The spectral gap from a supersymmetric partner

(a) On the line let W = x³/4 − x/4 and H₋ = −d²/dx² + W² − W′. Bound the gap Δ above its ground state.
(b) As in (a), with W = x³/4 − x/2.

Bounds are rounded outwards (lower ones down, upper ones up). Percentages come from the rounded numbers as printed.

(a) With Q = d/dx + W, H₋ = Q†Q annihilates the normalizable exp(−∫W). QQ† has the same spectrum without that zero, so Δ is the lowest level of H = QQ† = −d²/dx² + V, with V = W² + W′. V and its ground state are even, so only x > 0 is written. For x > 0, V = x⁶/16 − x⁴/8 + 13x²/16 − 1/4.

The Bakry–Émery bound Δ ≥ inf 2W′ says nothing, as 2W′ = 3x²/2 − 1/2 gets down to about −0.50.

For real w(x), integrating ‖ψ′ + wψ‖² by parts gives H = A†A + U, with A = d/dx + w and U = V + w′ − w² (w(0) = 0 leaves no boundary term). As A†A ≥ 0, Δ ≥ inf U, and a number lies under U if the difference can be written with no negative term.

With w = ax, U = x⁶/16 − x⁴/8 + (13/16 − a²)x² + a − 1/4, and inf U is largest near a = 0.866. For w = 7x/8,
  w′ = 7/8 and w² = 49x²/64
  U = x⁶/16 − x⁴/8 + 3x²/64 + 5/8
  U − 311/512 = x⁶/16 − x⁴/8 + 3x²/64 + 9/512 = (x² − 9/8)²(x²/16 + 7/512) + (1/512)(x² − 3/8)² ≥ 0
so Δ ≥ 311/512 > 0.6074.

No orthogonality is needed for an upper bound on the partner. Take ψ = (1 + x²/3)φ with φ = e^(−3x²/4), so that ψ′/φ = −x³/2 − 5x/6. Averaging over the normalized φ², ⟨xⁿ⁺²⟩/⟨xⁿ⟩ = (n + 1)/3, so ⟨x²⟩ = 1/3, ⟨x⁴⟩ = 1/3, ⟨x⁶⟩ = 5/9, ⟨x⁸⟩ = 35/27 and ⟨x¹⁰⟩ = 35/9. Then
  norm = ⟨x⁴/9 + 2x²/3 + 1⟩ = 1/27 + 2/9 + 1 = 34/27
  kinetic = ⟨x⁶/4 + 5x⁴/6 + 25x²/36⟩ = 5/36 + 5/18 + 25/108 = 35/54
  potential = ⟨x¹⁰/144 + x⁸/36 + 5x⁶/72 + 7x⁴/18 + 31x²/48 − 1/4⟩ = 35/1296 + 35/972 + 25/648 + 7/54 + 31/144 − 1/4 = 191/972
and Δ ≤ (35/54 + 191/972)/(34/27) = 821/1224 < 0.6708.

So 0.6074 ≤ Δ ≤ 0.6708, a gap of 9.5% of Δ itself. Numerically (uncertified) Δ ≈ 0.66889. On the same scale the lower bound misses it by 9.2%, and the upper by 0.29%.

(b) For x > 0, V = x⁶/16 − x⁴/4 + x² − 1/2.

The Bakry–Émery bound Δ ≥ inf 2W′ says nothing, as 2W′ = 3x²/2 − 1 gets down to about −1.0.

With w = ax, U = x⁶/16 − x⁴/4 + (1 − a²)x² + a − 1/2, and inf U is largest near a = 0.866. For w = 43x/50,
  w′ = 43/50 and w² = 1849x²/2500
  U = x⁶/16 − x⁴/4 + 651x²/2500 + 9/25
  U − 9/25 = x⁶/16 − x⁴/4 + 651x²/2500 = (1/16)x²(x² − 2)² + 13x²/1250 ≥ 0
so Δ ≥ 9/25 = 0.36.

Take ψ = (1 − x²/12)φ with φ = e^(−3x²/8), so that ψ′/φ = x³/16 − 11x/12. Averaging over the normalized φ², ⟨xⁿ⁺²⟩/⟨xⁿ⟩ = 2(n + 1)/3, so ⟨x²⟩ = 2/3, ⟨x⁴⟩ = 4/3, ⟨x⁶⟩ = 40/9, ⟨x⁸⟩ = 560/27 and ⟨x¹⁰⟩ = 1120/9. Then
  norm = ⟨x⁴/144 − x²/6 + 1⟩ = 1/108 − 1/9 + 1 = 97/108
  kinetic = ⟨x⁶/256 − 11x⁴/96 + 121x²/144⟩ = 5/288 − 11/72 + 121/216 = 367/864
  potential = ⟨x¹⁰/2304 − 7x⁸/576 + x⁶/9 − 121x⁴/288 + 13x²/12 − 1/2⟩ = 35/648 − 245/972 + 40/81 − 121/216 + 13/18 − 1/2 = −41/972
and Δ ≤ (367/864 − 41/972)/(97/108) = 2975/6984 < 0.426.

So 0.360 ≤ Δ ≤ 0.426, a gap of 16% of Δ itself. Numerically (uncertified) Δ ≈ 0.4229. On the same scale the lower bound misses it by 15%, and the upper by 0.73%.